Interstitial ordering on the NbO net, with V₁, V₂, V₃, W₁ and W₂

The infinite NbO net consists of the integer points (x, y, z) with one or two odd coordinates, with metric R² = x² + y² + z². Each site has an occupation n = 0 or 1, and H = Σ V nᵢnⱼ + Σ W nᵢnⱼnₖ, counting each pair once, with couplings labelled by symmetry class. The particles model guest atoms in the octahedral holes of a bcc metal, ignoring any lower symmetry of the host. W₁ acts on every image of the right triangle (1,0,0), (0,1,0), (1,1,0) (4 per site). W₂ acts on every image of the equilateral triangle (1,0,0), (0,1,0), (0,0,1) (8/3 per site).

class | R² | example | pairs per site
1 | 1 | (1,0,0) to (1,1,0) | 2
2 | 2 | (1,0,0) to (0,1,0) | 4
3 | 3 | (1,1,0) to (0,0,1) | 4

Bound the least energy per site E₀ at each filling θ from 0 to 1, for (V₁, V₂, V₃, W₁, W₂) = (−20, 3, 21, 11, 5), (12, 3, 6, −1, −1), (4, 3, 2, 2, 1), (6, 2, 1, 1, −1) and (4, 1, 1, 1, 1).

With spatial averages θ = ⟨n⟩, P = ⟨nᵢnⱼ⟩ and T = ⟨nᵢnⱼnₖ⟩, the energy per site is E = 2V₁P₁ + 4V₂P₂ + 4V₃P₃ + 4W₁T₁ + (8/3)W₂T₂. An inequality that holds in every state of a small cluster can be averaged over all the cluster's symmetry images. That makes it a linear constraint on these moments in any configuration, periodic or not. Below, a, b, c, … are the values on a cluster's sites, in order, and brackets give the classes of their pairs. Coexisting domains of two structures attain the chord between their points (θ, E). Kanamori's method proves a chord to be E₀ by writing E minus the chord as a sum of nonnegative terms.

For (−20, 3, 21, 11, 5), E = −40P₁ + 12P₂ + 84P₃ + 44T₁ + (40/3)T₂. A search of periodic cells suggests these structures, with moments (θ, P₁, P₂, P₃, T₁, T₂):
I: the empty lattice; (0, 0, 0, 0, 0, 0); E = 0
II: particles only at (0,1,0), (0,1,1), with periods (2,0,0), (0,2,0), (0,0,2) (6-site cell); (1/3, 1/6, 0, 0, 0, 0); E = −20/3
III: particles only where y ≡ 0 mod 2 (6-site cell); (1/2, 1/3, 1/6, 0, 1/6, 0); E = −4
IV: vacancies only at (0,0,1), (0,1,1), with periods (2,0,0), (0,2,0), (0,0,2) (6-site cell); (2/3, 1/2, 1/3, 1/3, 1/3, 0); E = 80/3
V: vacancies only at (0,0,1), with periods (2,0,0), (0,2,0), (0,0,2) (6-site cell); (5/6, 2/3, 2/3, 2/3, 1/2, 1/2); E = 66
VI: the full lattice; (1, 1, 1, 1, 1, 1); E = 340/3

On the right triangle a (1,0,0), b (0,1,0), c (1,1,0) [ac, bc in class 1; abc in T₁], L₁ = ⟨c(1−a)(1−b)⟩ = θ − 2P₁ + T₁ ≥ 0.
Chord I–II is exact, as E + 20θ = 20L₁ + 12P₂ + 84P₃ + 24T₁ + (40/3)T₂ ≥ 0.
On the rectangle a (0,1,0), b (1,1,0), c (0,0,1), d (1,0,1) [ab, cd in class 1; ac, bd in 2; ad, bc in 3], the integer N = a+b+c+d has ⟨N⟩ = 4θ and ⟨N²⟩ = 4θ + 4P₁ + 4P₂ + 4P₃, so (N−1)(N−2) ≥ 0 gives L₂ = 1 − 4θ + 2P₁ + 2P₂ + 2P₃ ≥ 0.
On the tetrahedron a (1,0,0), b (0,1,0), c (1,1,0), d (1,0,1) [ac, ad, bc in 1; ab, cd in 2; bd in 3; abc, acd in T₁], L₃ = ⟨abcd + a(1−b)(1−c)(1−d) + bd(1−a)(1−c) + c(1−a)(1−b)(1−d)⟩ = 2θ − 4P₁ − 2P₂ + P₃ + 4T₁ ≥ 0.
Chord II–III is exact, as E − (16θ − 12) = 20L₁ + 12L₂ + 6L₃ + 54P₃ + (40/3)T₂ ≥ 0.
On (1,1,0), (0,0,1) [in class 3], L₄ = ⟨(1−a)(1−b)⟩ = 1 − 2θ + P₃ ≥ 0.
On the sites of L₂, N = a+b+c+d has ⟨N⟩ = 4θ and ⟨N²⟩ = 4θ + 4P₁ + 4P₂ + 4P₃, so (N−2)(N−3) ≥ 0 gives L₅ = 3 − 8θ + 2P₁ + 2P₂ + 2P₃ ≥ 0.
On the tetrahedron a (1,0,0), b (0,1,0), c (1,1,0), d (0,0,1) [ac, bc in 1; ab, ad, bd in 2; cd in 3; abc in T₁; abd in T₂], L₆ = ⟨a(1−c)(1−d) + b(1−a)(1−c)(1−d) + cd(1−a)(1−b)⟩ = 2θ − 2P₁ − 3P₂ + P₃ + T₁ + T₂ ≥ 0.
Chord III–IV is exact, as E − (184θ − 96) = 32L₁ + 24L₄ + 24L₅ + 12L₆ + (4/3)T₂ ≥ 0.
On (1,0,0), (0,1,0), (1,1,0) [ac, bc in 1; ab in 2; abc in T₁], L₇ = ⟨(1−a)(1−b)(1−c)⟩ = 1 − 3θ + 2P₁ + P₂ − T₁ ≥ 0.
On the octahedron a (1,0,0), b (0,1,0), c (1,1,0), d (0,0,1), e (1,0,1), f (0,1,1) [ac, ae, bc, bf, de, df in 1; ab, ad, bd, ce, cf, ef in 2; af, be, cd in 3], N = a+b+c+d+e+f has ⟨N⟩ = 6θ and ⟨N²⟩ = 6θ + 12P₁ + 12P₂ + 6P₃, so (N−4)(N−5) ≥ 0 gives L₈ = 10 − 24θ + 6P₁ + 6P₂ + 3P₃ ≥ 0.
Chord IV–V is exact, as E − (236θ − 392/3) = (104/3)L₁ + (140/3)L₄ + (40/3)L₆ + 4L₇ + 8L₈ ≥ 0.
On (1,0,0), (1,1,0) [in class 1], L₉ = ⟨(1−a)(1−b)⟩ = 1 − 2θ + P₁ ≥ 0.
Chord V–VI is exact, as E − (284θ − 512/3) = (248/3)L₁ + (212/3)L₄ + (40/3)L₆ + 52L₇ + 48L₉ ≥ 0.

So at chemical potential μ the ground state has θ = 1/3 for −20 < μ < 16, θ = 1/2 for 16 < μ < 184, θ = 2/3 for 184 < μ < 236 and θ = 5/6 for 236 < μ < 284. A linear program at fixed θ also bounds E₀, starting from the range that the one-site moment leaves each term alone (Fréchet's inequalities). The table gives its bound at the θ of II, III, IV and V as larger clusters are admitted, and the worst gap there, relative to the 151/6 by which III beats a random arrangement with the same θ, which has E = 127/6.

θ | 1/3 | 1/2 | 2/3 | 5/6 | gap
each term alone (Fréchet) | −40/3 | −20 | 16/3 | 178/3 | 85%
plus L on ≤ 3 sites | −20/3 | −10 | 56/3 | 66 | 32%
plus L on ≤ 4 sites | −20/3 | −4 | 80/3 | 66 | 0
plus L on ≤ 6 sites | −20/3 | −4 | 80/3 | 66 | 0

For (12, 3, 6, −1, −1), E = 24P₁ + 12P₂ + 24P₃ − 4T₁ − (8/3)T₂. The candidates are:
I: θ = 0, E = 0
VII: particles only at (0,1,0), with periods (2,0,0), (0,2,0), (0,0,2) (6-site cell); (1/6, 0, 0, 0, 0, 0); E = 0
VIII: particles only at (1,0,0), (0,0,1), with periods (2,0,0), (0,2,0), (0,0,2) (6-site cell); (1/3, 0, 1/6, 0, 0, 0); E = 2
IX: particles only where x + y + z ≡ 0 mod 2 (6-site cell); (1/2, 0, 1/2, 0, 0, 1/2); E = 14/3
X: vacancies only at (0,1,0), (0,0,1), with periods (2,0,0), (0,2,0), (0,0,2) (6-site cell); (2/3, 1/3, 1/2, 1/3, 1/6, 1/2); E = 20
VI: θ = 1, E = 160/3

On (1,0,0), (0,1,0), (1,1,0) [ab in class 2; abc in T₁], L₁₀ = ⟨ab(1−c)⟩ = P₂ − T₁ ≥ 0.
On (1,0,0), (0,1,0), (0,0,1) [all pairs in class 2; abc in T₂], ⟨ab(1−c) + ac(1−b) + bc(1−a)⟩ = 3P₂ − 3T₂, so L₁₁ = P₂ − T₂ ≥ 0.
Chord I–VII is exact, as E = 4L₁₀ + (8/3)L₁₁ + 24P₁ + (16/3)P₂ + 24P₃ ≥ 0.
On the octahedron a (1,0,0), b (0,1,0), c (1,1,0), d (0,0,1), e (1,0,1), f (0,1,1), add these lines, whose means follow the arrows:
  −(a + b + c + d + e + f) → −6θ
  ac + ae + bc + bf + de + df → 6P₁
  ab + ad + bd + ce + cf + ef → 6P₂
  af + be + cd → 3P₃
  −(abc + ace + ade + bcf + bdf + def) → −6T₁
  −(abd + cef) → −2T₂
Over 2⁶ states the least sum is −1, so L₁₂ = 1 − 6θ + 6P₁ + 6P₂ + 3P₃ − 6T₁ − 2T₂ ≥ 0.
Chord VII–VIII is exact, as E − (12θ − 2) = 2L₁₂ + 12P₁ + 18P₃ + 8T₁ + (4/3)T₂ ≥ 0.
Chord VIII–IX is exact, as E − (16θ − 10/3) = 2L₂ + (4/3)L₁₂ + 12P₁ + 16P₃ + 4T₁ ≥ 0.
Chord IX–X is exact, as E − (92θ − 124/3) = (56/3)L₄ + (8/3)L₅ + 4L₇ + (32/3)L₉ + (8/3)L₁₁ ≥ 0.
On the sites of L₁₁, L₁₃ = ⟨(1−a)(1−b)(1−c)⟩ = 1 − 3θ + 3P₂ − T₂ ≥ 0.
Chord X–VI is exact, as E − (100θ − 140/3) = 24L₄ + 4L₇ + 16L₉ + (8/3)L₁₃ ≥ 0.
So θ = 1/6 for 0 < μ < 12, θ = 1/3 for 12 < μ < 16, θ = 1/2 for 16 < μ < 92 and θ = 2/3 for 92 < μ < 100.

For (4, 3, 2, 2, 1), E = 8P₁ + 12P₂ + 8P₃ + 8T₁ + (8/3)T₂. The candidates are:
I: θ = 0, E = 0
VII: θ = 1/6, E = 0
II: θ = 1/3, E = 4/3
III: θ = 1/2, E = 6
XI: vacancies only where x + y ≡ 0 mod 2 (3-site cell); (2/3, 1/3, 1/3, 2/3, 0, 0); E = 12
V: θ = 5/6, E = 24
VI: θ = 1, E = 116/3

Chord I–VII is exact, as E = 8P₁ + 12P₂ + 8P₃ + 8T₁ + (8/3)T₂ ≥ 0.
Chord VII–II is exact, as E − (8θ − 4/3) = (4/3)L₁₂ + 4P₂ + 4P₃ + 16T₁ + (16/3)T₂ ≥ 0.
On the sites of L₈, N = a+b+c+d+e+f has ⟨N⟩ = 6θ and ⟨N²⟩ = 6θ + 12P₁ + 12P₂ + 6P₃, so (N−2)(N−3) ≥ 0 gives L₁₄ = 1 − 4θ + 2P₁ + 2P₂ + P₃ ≥ 0.
On the sites of L₁₂, add:
  −(a + b + c + d + e + f) → −6θ
  af + be + cd → 3P₃
  abc + ace + ade + bcf + bdf + def → 6T₁
  abd + cef → 2T₂
Over 2⁶ states the least sum is −2, so L₁₅ = 2 − 6θ + 3P₃ + 6T₁ + 2T₂ ≥ 0.
Chord II–III is exact, as E − (28θ − 8) = (4/3)L₁₃ + 4L₁₄ + (4/3)L₁₅ + (4/3)T₂ ≥ 0.
On the sites of L₈, N = a+b+c+d+e+f has ⟨N⟩ = 6θ and ⟨N²⟩ = 6θ + 12P₁ + 12P₂ + 6P₃, so (N−3)(N−4) ≥ 0 gives L₁₆ = 2 − 6θ + 2P₁ + 2P₂ + P₃ ≥ 0.
Chord III–XI is exact, as E − (36θ − 12) = (4/3)L₁₃ + (4/3)L₁₅ + 4L₁₆ + (4/3)T₂ ≥ 0.
On the sites of L₁₁, ⟨a(1−b)(1−c) + b(1−a)(1−c) + c(1−a)(1−b)⟩ = 3θ − 6P₂ + 3T₂, so L₁₇ = θ − 2P₂ + T₂ ≥ 0.
Chord XI–V is exact, as E − (72θ − 36) = (28/3)L₁ + (4/3)L₇ + (8/3)L₈ + 8L₉ + (8/3)L₁₇ ≥ 0.
Chord V–VI is exact, as E − (88θ − 148/3) = (76/3)L₁ + 8L₄ + (52/3)L₇ + 24L₉ + (8/3)L₁₇ ≥ 0.
So θ = 1/6 for 0 < μ < 8, θ = 1/3 for 8 < μ < 28, θ = 1/2 for 28 < μ < 36, θ = 2/3 for 36 < μ < 72 and θ = 5/6 for 72 < μ < 88.

For (6, 2, 1, 1, −1), E = 12P₁ + 8P₂ + 4P₃ + 4T₁ − (8/3)T₂. The candidates are:
I: θ = 0, E = 0
VII: θ = 1/6, E = 0
IX: θ = 1/2, E = 8/3
X: θ = 2/3, E = 26/3
V: θ = 5/6, E = 50/3
VI: θ = 1, E = 76/3

Chord I–VII is exact, as E = (8/3)L₁₁ + 12P₁ + (16/3)P₂ + 4P₃ + 4T₁ ≥ 0.
Chord VII–IX is exact, as E − (8θ − 4/3) = (4/3)L₁₂ + 4P₁ + 12T₁ ≥ 0.
On the tetrahedron a (1,0,0), b (0,1,0), c (1,1,0), d (0,0,1) [cd in class 3; abc in T₁; abd in T₂], L₁₈ = ⟨abc(1−d) + ad(1−b)(1−c) + d(1−a)(1−c)⟩ = θ − P₃ + T₁ − T₂ ≥ 0.
Chord IX–X is exact, as E − (36θ − 46/3) = (1/3)L₃ + 2L₄ + (14/3)L₉ + (13/3)L₁₆ + (8/3)L₁₈ ≥ 0.
On the sites of L₇, ⟨a(1−b)(1−c) + b(1−a)(1−c)⟩ = 2θ − 2P₁ − 2P₂ + 2T₁, so L₁₉ = θ − P₁ − P₂ + T₁ ≥ 0.
Chord X–V is exact, as E − (48θ − 70/3) = 2L₄ + (2/3)L₈ + 12L₉ + (8/3)L₁₃ + 4L₁₉ ≥ 0.
Chord V–VI is exact, as E − (52θ − 80/3) = 4L₁ + 4L₄ + 20L₉ + (8/3)L₁₃ ≥ 0.
So θ = 1/6 for 0 < μ < 8, θ = 1/2 for 8 < μ < 36, θ = 2/3 for 36 < μ < 48 and θ = 5/6 for 48 < μ < 52.

For (4, 1, 1, 1, 1), E = 8P₁ + 4P₂ + 4P₃ + 4T₁ + (8/3)T₂. The candidates are:
I: θ = 0, E = 0
VII: θ = 1/6, E = 0
VIII: θ = 1/3, E = 2/3
IX: θ = 1/2, E = 10/3
XI: θ = 2/3, E = 20/3
V: θ = 5/6, E = 14
VI: θ = 1, E = 68/3

Chord I–VII is exact, as E = 8P₁ + 4P₂ + 4P₃ + 4T₁ + (8/3)T₂ ≥ 0.
Chord VII–VIII is exact, as E − (4θ − 2/3) = (2/3)L₁₂ + 4P₁ + 2P₃ + 8T₁ + 4T₂ ≥ 0.
On the sites of L₁₂, add:
  −2(a + b + c + d + e + f) → −12θ
  2(ac + ae + bc + bf + de + df) → 12P₁
  −(abc + ace + ade + bcf + bdf + def) → −6T₁
  2(abd + cef) → 4T₂
Over 2⁶ states the least sum is −4, so L₂₀ = 2 − 6θ + 6P₁ − 3T₁ + 2T₂ ≥ 0.
Chord VIII–IX is exact, as E − (16θ − 14/3) = 2L₁₄ + (2/3)L₁₅ + (2/3)L₂₀ + 2T₁ ≥ 0.
Chord IX–XI is exact, as E − (20θ − 20/3) = (2/3)L₁₅ + 2L₁₆ + (2/3)L₂₀ + 2T₁ ≥ 0.
Chord XI–V is exact, as E − (44θ − 68/3) = (16/3)L₁ + (4/3)L₇ + (4/3)L₈ + 8L₉ + (8/3)L₁₇ ≥ 0.
Chord V–VI is exact, as E − (52θ − 88/3) = (40/3)L₁ + 4L₄ + (28/3)L₇ + 16L₉ + (8/3)L₁₇ ≥ 0.
So θ = 1/6 for 0 < μ < 4, θ = 1/3 for 4 < μ < 16, θ = 1/2 for 16 < μ < 20, θ = 2/3 for 20 < μ < 44 and θ = 5/6 for 44 < μ < 52.

The searches whose results were kept took 0.5 s, with candidate clusters and inequalities already listed.